Replacing the long-range repulsion in a C₁₂H₁₀ hydrocarbon with one square and one hexagon by a short-range lower bound

The molecule is C₁₂H₁₀, with the SMILES C=CC1=C(C=C)c2ccccc21. Its 12 carbons, numbered in that order, have one π orbital each, and the 13 bonds are 1–2–3–4–5–6, 7–8–9–10–11–12, 3–12, 4–7 and 7–12. The Hamiltonian is H = −Σ tᵢⱼhᵢⱼ + U Σ nᵢ↑nᵢ↓ + Σ Vᵢⱼ(nᵢ − 1)(nⱼ − 1), where hᵢⱼ = Σσ (c†ᵢσ cⱼσ + h.c.) hops along a bond. The hopping tᵢⱼ is 2.6 eV on 1–2 and 5–6, 2.2 eV on 2–3 and 4–5, and 2.4 eV on the other bonds, with U = 11.26 eV. The geometry is idealized as flat, with bonds of 1.4 Å, regular rings, radial bonds from the rings and 120° angles in the chains; 1–2–3–4 and 3–4–5–6 are trans. The last sum has each pair of atoms once. At r Å apart, Vᵢⱼ is Ohno's form U/√(1 + (Ur/14.4)²) rounded to 0.01 eV, which at the shortest distances gives 7.59 eV at 1.40 Å, 6.11 eV at 1.98 Å and 5.25 eV at 2.425 Å.

E₀ is the lowest energy of this finite Pariser–Parr–Pople model with 12 π electrons. How much of the repulsion can a short-range model keep, while staying below it as an operator?

Bounds are rounded outwards (lower ones down, upper ones up), and the uniform repulsion W is rounded down. Errors come from the printed numbers.

Up to one-body terms the repulsion is ½Σᵢⱼ Vᵢⱼnᵢnⱼ, with Vᵢᵢ = U. Its rows for inequivalent atoms are:
atom 1: 11.26, 7.59, 5.25, 3.60, 2.93, 2.32, 3.24, 2.55, 2.42, 2.77, 3.74, 4.30
atom 2: 7.59, 11.26, 7.59, 4.99, 3.98, 2.93, 3.98, 2.93, 2.61, 2.84, 3.76, 4.99
atom 3: 5.25, 7.59, 11.26, 7.59, 4.99, 3.60, 6.11, 4.01, 3.37, 3.57, 4.81, 7.59
atom 7: 3.24, 3.98, 6.11, 7.59, 4.99, 4.30, 11.26, 7.59, 5.25, 4.68, 5.25, 7.59
atom 8: 2.55, 2.93, 4.01, 4.81, 3.76, 3.74, 7.59, 11.26, 7.59, 5.25, 4.68, 5.25
atom 9: 2.42, 2.61, 3.37, 3.57, 2.84, 2.77, 5.25, 7.59, 11.26, 7.59, 5.25, 4.68

Put xᵢ = nᵢ − 1, so that Σxᵢ = 0; all eigenvalues below are on such neutral vectors. If V − W is positive semidefinite on them, dropping ½x·(V − W)x can only lower the energy. This is Onsager's argument, and it leaves the repulsion W and a one-body potential. The simpler model's ground state, tried in the full H, also gives an upper bound. A uniform on-site W can be as large as V's least eigenvalue, 1.541 eV, whose charge pattern is (0.06, −0.19, 0.42, −0.42, 0.19, −0.06, 0.45, −0.24, 0.17, −0.17, 0.24, −0.45). With W = 1.54 eV, the dropped term's mean in H's numerical ground state is spread over V's eigenvectors as follows.

eigenvalue v | ⟨x²⟩ along it | ½(v − 1.54)⟨x²⟩
1.541 | 0.7574 | 0.0004
2.147 | 0.7182 | 0.218
2.418 | 0.4850 | 0.213
3.062 | 0.5556 | 0.423
3.107 | 0.5831 | 0.457
4.238 | 0.5085 | 0.686
5.371 | 0.3197 | 0.612
8.137 | 0.1929 | 0.636
9.957 | 0.1722 | 0.725
14.684 | 0.0925 | 0.608
17.856 | 0.0574 | 0.468

A small semidefinite program then chooses, for each of three ranges, a W that is positive semidefinite on neutral vectors and makes that mean nearly least, and V − W ⪰ 0 is checked exactly after rounding. The table has one entry of each symmetry class where some W isn't 0.

atom or pair | V | W on-site | W up to one bond | W up to two bonds
1 | 11.26 | 5.10 | 6.07 | 6.88
2 | 11.26 | 1.08 | 4.30 | 6.26
3 | 11.26 | 1.53 | 3.47 | 6.42
7 | 11.26 | 0.78 | 3.73 | 4.69
8 | 11.26 | 2.62 | 4.76 | 5.87
9 | 11.26 | 1.70 | 4.62 | 7.50
1–2 | 7.59 | 0 | 1.80 | 3.23
2–3 | 7.59 | 0 | 0.99 | 2.98
3–4 | 7.59 | 0 | 0.78 | 2.95
3–12 | 7.59 | 0 | 0.90 | 2.46
7–8 | 7.59 | 0 | 1.48 | 1.76
7–12 | 7.59 | 0 | 0.90 | 1.58
8–9 | 7.59 | 0 | 1.58 | 3.14
9–10 | 7.59 | 0 | 1.49 | 4.04
1–3 | 5.25 | 0 | 0 | 1.31
2–4 | 4.99 | 0 | 0 | 0.60
2–12 | 4.99 | 0 | 0 | 0.27
3–7 | 6.11 | 0 | 0 | 1.17
3–11 | 4.81 | 0 | 0 | 0.57
7–9 | 5.25 | 0 | 0 | 0.38
7–11 | 5.25 | 0 | 0 | 0.04
8–10 | 5.25 | 0 | 0 | 1.04

Each interacting model's energy is certified by Barta's inequality in Lieb's cone of spin-reflection-positive states, in about 6.1 s. The best determinant found, which breaks spin symmetry with |n↑ − n↓| up to 0.52, gives −25.262 eV, which is 1.731 eV above the last row's upper bound. Errors are measured from that bound, as shares of this correlation energy.

W | largest eigenvalue of V − W | dropped term's mean in H's state | Σ⟨nᵢ↑nᵢ↓⟩ in the simpler model | E₀ ≥ | E₀ ≤ | lower bound's error
none (Hartree) | 17.86 | 8.467 | 3.00 | −37.384 | −24.662 | 600%
uniform on-site | 16.32 | 5.046 | 2.69 | −33.002 | −25.682 | 347%
on-site | 15.85 | 3.893 | 2.54 | −31.651 | −25.950 | 269%
up to one bond | 10.92 | 1.635 | 2.38 | −28.801 | −26.782 | 104%
up to two bonds | 5.44 | 0.657 | 2.28 | −27.685 | −26.955 | 40%
all of V | 0.00 | 0.000 | 2.22 | −26.994 | −26.993 | –

Cutting V off in the fluctuations x, while keeping the one-body potential, isn't safe. Taking U alone or U and the bonds' Vᵢⱼ as W leaves least eigenvalues of −9.72 and −11.45 eV in V − W, and gives energies of about −15.706 and −42.706 eV, the first of which is above E₀.